Certified correlations of a spin-(½, 1) Heisenberg strip with two sites, one triangle and one square per cell

Each cell n ∈ ℤ has spins aₙ and bₙ of lengths ½ and 1 (ħ = 1), and

H = Σₙ [aₙ·bₙ + aₙ·aₙ₊₁ + aₙ·aₙ₊₂ + bₙ·bₙ₊₂].

Bound the mean of O = bₙ·bₙ₊₁, averaged over n, in every ground state, and then other correlations.

Bounds, including those on probabilities, are rounded outwards (lower ones down, upper ones up). Widths and probabilities come from the printed bounds.

The spectrum of O runs from −2 to 1. A matrix-product state of bond dimension χ = 48 has energy at most U = −2.3284 per cell. A ground state of H is a trial state for H + tΣₙO, so if that operator's energy is at least L(t), then t⟨O⟩ ≥ L(t) − U.

For t = 2, that operator is the sum of the translates of

K = 0.65 a₂·b₂ + 0.35 a₃·b₃ + 0.45 a₂·a₃ + 0.55 a₃·a₄ + a₂·a₄ + b₁·b₃ + b₁·b₂ + b₂·b₃.

The lowest sectors of K begin at −3.938 for total spin ½, −3.133 for 3/2 and −1.722 for 5/2. So ⟨O⟩ ≥ (−3.938 + 2.3284)/2 ≥ −0.805.

For t = −2, take

K = 0.85 a₂·b₂ + 0.15 a₃·b₃ + 0.6 a₂·a₃ + 0.4 a₃·a₄ + a₂·a₄ + b₁·b₃ − 0.95 b₁·b₂ − 1.05 b₂·b₃.

The lowest sectors of K begin at −3.218 for total spin ½, −3.235 for 3/2 and −3.076 for 5/2. So ⟨O⟩ ≤ (−3.235 + 2.3284)/(−2) ≤ 0.454.

Averaged over translations, any state's density matrix on the consecutive sites a₁, b₁, a₂, b₂, a₃, b₃, a₄, b₄, a₅ (written a₁…a₅) has equal marginals on its first and last seven spins. Minimizing the energy over all such matrices, at round values of t picked with hindsight from the optimization below, gives:

t | L(t) | ⟨O⟩
−5 | −4.649 | ≤ 0.465
−2 | −2.816 | ≤ 0.244
−1 | −2.787 | ≤ 0.459
1 | −2.812 | ≥ −0.484
2 | −3.191 | ≥ −0.432
5 | −7.071 | ≥ −0.949

With t optimized for each side, and shown rounded, the interval closes as follows. Each row rests on separate certificates, which are not printed. Widths are fractions of the operator's spectral range.

best cluster tried of each length, by L(0) | L(0) | best t (lower, upper) | ⟨O⟩ | width | time
b₁…a₄ | −3.036 | 1.579, −2.762 | −0.686 to 0.351 | 35% | 0.1 s
a₁…a₄ | −3.032 | 1.32, −2.58 | −0.615 to 0.322 | 31% | 0.2 s
a₁…b₄ | −3.032 | 1.787, −2.79 | −0.444 to 0.268 | 24% | 0.6 s
a₁…a₅ | −2.783 | 1.599, −2.427 | −0.403 to 0.225 | 21% | 3 s

Without any U, a₁…a₅ allows −1.501 to 1; with U = −1.74999 (χ = 1), −0.721 to 0.436; with U = −1.934 (χ = 2), −0.627 to 0.375; with U = −2.147 (χ = 4), −0.511 to 0.297; with U = −2.254 (χ = 8), −0.449 to 0.256.

The same method bounds other means. The last two columns, from the density matrix that gives L(0) and from the trial state, are uncertified.

operator | spectral range | proved on a₁…a₅ | width | at L(0) | trial state
aₙ·bₙ | 1.5 | −0.992 to 0.170 | 77% | −0.489 | −0.710
aₙ·aₙ₊₁ | 1 | −0.456 to 0.111 | 57% | −0.032 | −0.038
aₙ·aₙ₊₂ | 1 | −0.501 to 0.194 | 70% | −0.441 | −0.324
bₙ·bₙ₊₂ | 3 | −2 to −1.129 | 29% | −1.820 | −1.257
bₙ·aₙ₊₁ | 1.5 | −0.589 to 0.439 | 69% | −0.010 | 0.022
bₙ·bₙ₊₁ | 3 | −0.403 to 0.225 | 21% | −0.005 | −0.020
bₙ·aₙ₊₂ | 1.5 | −0.186 to 0.5 | 46% | 0.397 | 0.440
aₙ·bₙ₊₂ | 1.5 | −0.197 to 0.5 | 46% | 0.398 | 0.439
bₙ·aₙ₊₃ | 1.5 | −0.708 to 0.454 | 77% | 0.002 | −0.032

These averages over n have consequences. The spins aₙ and bₙ add up to ½ with mean probability 22.0 to 99.5%. The spins bₙ and bₙ₊₂ are entangled for at least some n, as −1.129 < −1, the limit for separable states. The signs of ⟨aₙ·bₙ⟩, ⟨aₙ·aₙ₊₁⟩, ⟨aₙ·aₙ₊₂⟩, ⟨bₙ·aₙ₊₁⟩, ⟨bₙ·bₙ₊₁⟩, ⟨bₙ·aₙ₊₂⟩, ⟨aₙ·bₙ₊₂⟩ and ⟨bₙ·aₙ₊₃⟩ stay open.